Bounds on Li₄¹⁰⁺ (square, R = 0.8 bohr) carried over from other molecules

Two electrons move in the continuum around fixed nuclei: Li(1), Li(2), Li(3) and Li(4) go round a square of side R, where R = 0.8. In atomic units Ĥ = h₁ + h₂ + 1/r₁₂, with h = −∇²/2 − 3/r_Li(1) − 3/r_Li(2) − 3/r_Li(3) − 3/r_Li(4). Energies omit the nuclear repulsion, 4·9/0.8 + 2·9/1.1314 ≈ 60.91. The point group is D4h, with Li(1) at (0.57, 0, 0), Li(2) at (0, 0.57, 0), Li(3) at (−0.57, 0, 0) and Li(4) at (0, −0.57, 0). How well do certified results for other charges and sizes bound the energy E of its lowest singlet and triplet, with no new integral?

Bounds are rounded outwards (lower ones down, upper ones up), with L/κ and its weighted sum rounded down and the cost of missing charge up. Percentages come from the printed numbers.

Let another molecule have the certified lower bound L, and fit on some of these centres when enlarged κ times. Scaling gives κT − ΣZ/r + 1/r₁₂ ≥ L/κ with its charges Z, where T is the kinetic energy. Averaging over equivalent placings shares those charges out. From a library of solved molecules of comparable charge and size, a linear program picks some, with weights w that use no more repulsion than Ĥ has (Σw ≤ 1), and leave a share t = 1 − Σwκ ≥ 0 of T. If charges totalling z are missing once w is rounded down, they and tT are bounded like a hydrogenic atom, which costs z²/t for singlets and 5z²/(8t) for triplets. Then E is at least Σ wL/κ less that cost. Each row names a molecule, its charges and the centres that it is put on, and κ is the first two centres' distance here over that in the molecule (rounded up if irrational).

singlets of diatomics | L | κ | Z at Li(1) | L/κ | w
B₂⁸⁺ (5, 5) on Li(1), Li(3) | −32.327 | 1.131371/1.25 ≈ 0.9051 | 2.5 | −35.717 | 0.311
N₂¹²⁺ (7, 7) on Li(1), Li(3) | −62.137 | 1.131371/1 ≈ 1.13138 | 3.5 | −54.922 | 0.634
weighted sum |  | 0.99878102 | 2.9965 | −45.9286 | 0.945

With z = 4·0.0035 and t = 0.00121898, E ≥ −45.9286 − 0.1608 = −46.0894.

singlets of up to three centres | L | κ | Z at Li(1) | L/κ | w
Be₃¹⁰⁺ (4, 4, 4) on Li(1), Li(2), Li(3) | −36.390 | 0.8/0.8 = 1 | 3 | −36.390 | 1
weighted sum |  | 1 | 3 | −36.3900 | 1

No charge is missing, so E ≥ −36.3900.

singlets of up to four centres | L | κ | Z at Li(1) | L/κ | w
He₄⁶⁺ (2, 2, 2, 2) on Li(1), Li(2), Li(3), Li(4) | −18.626 | 0.8/0.8 = 1 | 2 | −18.626 | 0.5
Be₄¹⁴⁺ (4, 4, 4, 4) on Li(1), Li(2), Li(3), Li(4) | −46.954 | 0.8/0.8 = 1 | 4 | −46.954 | 0.5
weighted sum |  | 1 | 3 | −32.7900 | 1

No charge is missing, so E ≥ −32.7900. From above, the library's best singlet trial function for this shape, that of He₄⁶⁺ (2, 2, 2, 2) on Li(1), Li(2), Li(3), Li(4), with κ = 0.64, has T ≤ 3.755, 1/r₁₂ ≤ 0.932 and Σ1/r ≥ 2.284 at Li(1)/Li(2)/Li(3)/Li(4), so E ≤ 3.755/0.64² + (0.932 − 12·2.284)/0.64 ≤ −32.201.

triplets of diatomics | L | κ | Z at Li(1) | L/κ | w
NeF¹⁷⁺ (10, 9) on Li(1), Li(3) | −113.108 | 1.131371/0.8 ≈ 1.41422 | 4.75 | −79.980 | 0.186
B₂⁸⁺ (5, 5) on Li(1), Li(3) | −32.235 | 1.131371/1.25 ≈ 0.9051 | 2.5 | −35.615 | 0.652
C₂¹⁰⁺ (6, 6) on Li(1), Li(3) | −44.837 | 1.131371/1.25 ≈ 0.9051 | 3 | −49.539 | 0.161
weighted sum |  | 0.99889122 | 2.9965 | −46.0731 | 0.999

With z = 4·0.0035 and t = 0.00110878, E ≥ −46.0731 − 0.1105 = −46.1836.

triplets of up to three centres | L | κ | Z at Li(1) | L/κ | w
Be₃¹⁰⁺ (4, 4, 4) on Li(1), Li(2), Li(3) | −34.012 | 0.8/0.8 = 1 | 3 | −34.012 | 1
weighted sum |  | 1 | 3 | −34.0120 | 1

No charge is missing, so E ≥ −34.0120.

triplets of up to four centres | L | κ | Z at Li(1) | L/κ | w
He₄⁶⁺ (2, 2, 2, 2) on Li(1), Li(2), Li(3), Li(4) | −16.094 | 0.8/0.8 = 1 | 2 | −16.094 | 0.5
Be₄¹⁴⁺ (4, 4, 4, 4) on Li(1), Li(2), Li(3), Li(4) | −44.143 | 0.8/0.8 = 1 | 4 | −44.143 | 0.5
weighted sum |  | 1 | 3 | −30.1185 | 1

No charge is missing, so E ≥ −30.1185. From above, the library's best triplet trial function for this shape, that of He₄⁶⁺ (2, 2, 2, 2) on Li(1), Li(2), Li(3), Li(4), with κ = 0.64, has T ≤ 5.024, 1/r₁₂ ≤ 0.688 and Σ1/r ≥ 2.275 at Li(1)/Li(2)/Li(3)/Li(4), so E ≤ 5.024/0.64² + (0.688 − 12·2.275)/0.64 ≤ −29.315.

Solving this system directly shows the losses. In brackets is each bound's distance from the direct upper bound, relative to the ionization energy (the ion's ground energy, from a separate trial function, less this level's upper bound: −16.913 + 32.229 = 15.316 for ¹A₁g, −16.913 + 29.340 = 12.427 for ³Eu):

spin | direct enclosure | direct, without electron repulsion | carried lower bounds | carried upper bound
singlet | [−32.2294783, −32.2294561] | −33.828 (10%) | −46.0894 (90%), −36.3900 (27%), −32.7900 (3.7%) | −32.201 (0.19%)
triplet | [−29.3400450, −29.3400199] | −30.438 (8.8%) | −46.1836 (136%), −34.0120 (38%), −30.1185 (6.3%) | −29.315 (0.20%)

The carried bounds alone put the triplet at least 2.0825 above the singlet.